Certifying the spin gap of a C₁₀H₁₀ dianion with one square in the Hubbard model

The neutral parent is C₁₀H₁₀, with the SMILES C=CC=CC1=CC(C=C)=C1. Its 10 carbons, numbered in that order, have one π orbital each, and the 10 bonds are 1–2–…–9, 5–10 and 7–10. The Hamiltonian is H = −t Σ hᵢⱼ + U Σ nᵢ↑nᵢ↓, where hᵢⱼ = Σσ (c†ᵢσ cⱼσ + h.c.) hops along a bond. Here t = 1 and U = 4, so energies are in units of t.

For 12 π electrons in this finite lattice model, E(S) is the lowest energy with total spin S. Which spin lies lowest, and by how much?

Bounds are rounded outwards (lower ones down, upper ones up). Gaps and ratios come from the rounded numbers.

The Hückel levels are ±2.298, ±1.665, ±1.220, ±0.678 and 0 (twice), so 12 free electrons close a shell below a gap of 0.678. The table has the first four of the five possible spins.

S | multiplets | free electrons | E(S) ≤ (Lanczos vector)
0 | 13,860 | −11.72 | 0.554
1 | 20,790 | −11.04 | 0.740
2 | 8,250 | −9.82 | 1.370
3 | 1,155 | −7.48 | 2.461

The trial states suggest Δ = E(1) − E(0) ≈ 0.186, but a positive lower bound on Δ needs a lower bound on E(1) above 0.554. We minimize ⟨H⟩ over moments for which ⟨A†B⟩ is a positive semidefinite matrix, and verify the dual solution in interval arithmetic. The sector enters as ⟨A†Z⟩ = 0 for Z = Σnᵢ − 12 and the total Sᶻ − S and S⁺, which annihilate a multiplet's top state. Moments are averaged over the symmetry (6↔10). Rung 0 draws A and B from 1, cᵢσ, nᵢ, nᵢ↑nᵢ↓, cᵢ↑cᵢ↓ and the spins Sᵢ, and each later rung adds a family, all together with adjoints, spin-rotated images and i ↔ j.

rung | added | moments | seconds | E(0) ≥ | E(1) ≥ | Δ ≥ | Δ ≤
0 | – | 276 and 505 | 0.4 | −3.721 | −3.043 | −3.597 | 4.461
1 | nᵢ↓cᵢ↑ on the 10 atoms | 386 and 725 | 0.5 | −0.649 | −0.381 | −0.935 | 1.389
2 | Sᶻᵢcⱼ↑ + S⁻ᵢcⱼ↓ on the 10 bonds | 733 and 1442 | 3.0 | 0.095 | 0.289 | −0.265 | 0.645
3 | Sᶻᵢcₖ↑ + S⁻ᵢcₖ↓ on the 10 pairs i, k two bonds apart | 1236 and 2555 | 12 | 0.257 | 0.419 | −0.135 | 0.483
4 | nᵢcⱼ↑ on the 10 bonds | 1919 and 3952 | 37 | 0.323 | 0.502 | −0.052 | 0.417

No rung proves Δ > 0: the last leaves 0.238 between the bounds on E(1), which is 1.3 times the expected gap. The differences of each rung's two lower bounds, 0.268, 0.194, 0.162 and 0.179 from rung 1 on, are only estimates. At rung 2, a rotation-invariant mixture with only ⟨S²⟩ ≥ 2 has 733 moments and gives E(1) ≥ 0.095, a loss of 0.194. Keeping Sᶻ = 1 but dropping the condition on S⁺ gives 0.289, with no loss at these digits.

Some uncertified moments at rung 4, beside the symmetry-averaged trial states', are:

moment | S = 0, optimum | S = 0, trial | S = 1, optimum | S = 1, trial
⟨Sᶻ₁⟩ | 0.000 | 0.000 | 0.165 | 0.170
⟨Sᶻ₂⟩ | 0.000 | 0.000 | 0.016 | −0.018
⟨Sᶻ₃⟩ | 0.000 | 0.000 | 0.047 | 0.030
⟨Sᶻ₄⟩ | 0.000 | 0.000 | 0.101 | 0.133
⟨Sᶻ₅⟩ | 0.000 | 0.000 | 0.007 | −0.086
⟨Sᶻ₆⟩ | 0.000 | 0.000 | 0.237 | 0.320
⟨Sᶻ₇⟩ | 0.000 | 0.000 | 0.029 | −0.007
⟨Sᶻ₈⟩ | 0.000 | 0.000 | 0.011 | −0.011
⟨h₁₂⟩ | 1.192 | 1.278 | 1.113 | 1.184
⟨h₂₃⟩ | 1.026 | 0.867 | 1.055 | 1.032
⟨h₃₄⟩ | 1.084 | 1.165 | 1.032 | 1.017
⟨h₄₅⟩ | 0.970 | 1.016 | 0.957 | 0.970
⟨h₅₆⟩ | 0.821 | 0.792 | 0.789 | 0.773
⟨h₆₇⟩ | 0.841 | 0.882 | 0.783 | 0.754
⟨h₇₈⟩ | 0.942 | 0.850 | 1.004 | 0.988
⟨h₈₉⟩ | 1.241 | 1.310 | 1.146 | 1.209
electrons per orbital at −0.678 | 1.834 | 1.793 | 1.849 | 1.856
electrons per orbital at 0.000 | 1.647 | 1.843 | 1.403 | 1.421
electrons per orbital at 0.678 | 0.562 | 0.324 | 0.924 | 1.041
electrons per orbital at 1.220 | 0.262 | 0.238 | 0.312 | 0.243

For other values of U the first rungs give these lower bounds on Δ.

U | E(0) ≤ | E(1) ≤ | difference | rung 1 | rung 2 | rung 3
1 | −8.218 | −7.735 | 0.483 | 0.300 | 0.394 | 0.436
2 | −5.038 | −4.695 | 0.343 | −0.167 | 0.118 | 0.207
8 | 10.056 | 10.148 | 0.092 | −1.699 | −0.597 | −0.437
16 | 27.049 | 27.101 | 0.052 | −2.177 | −0.806 | −0.616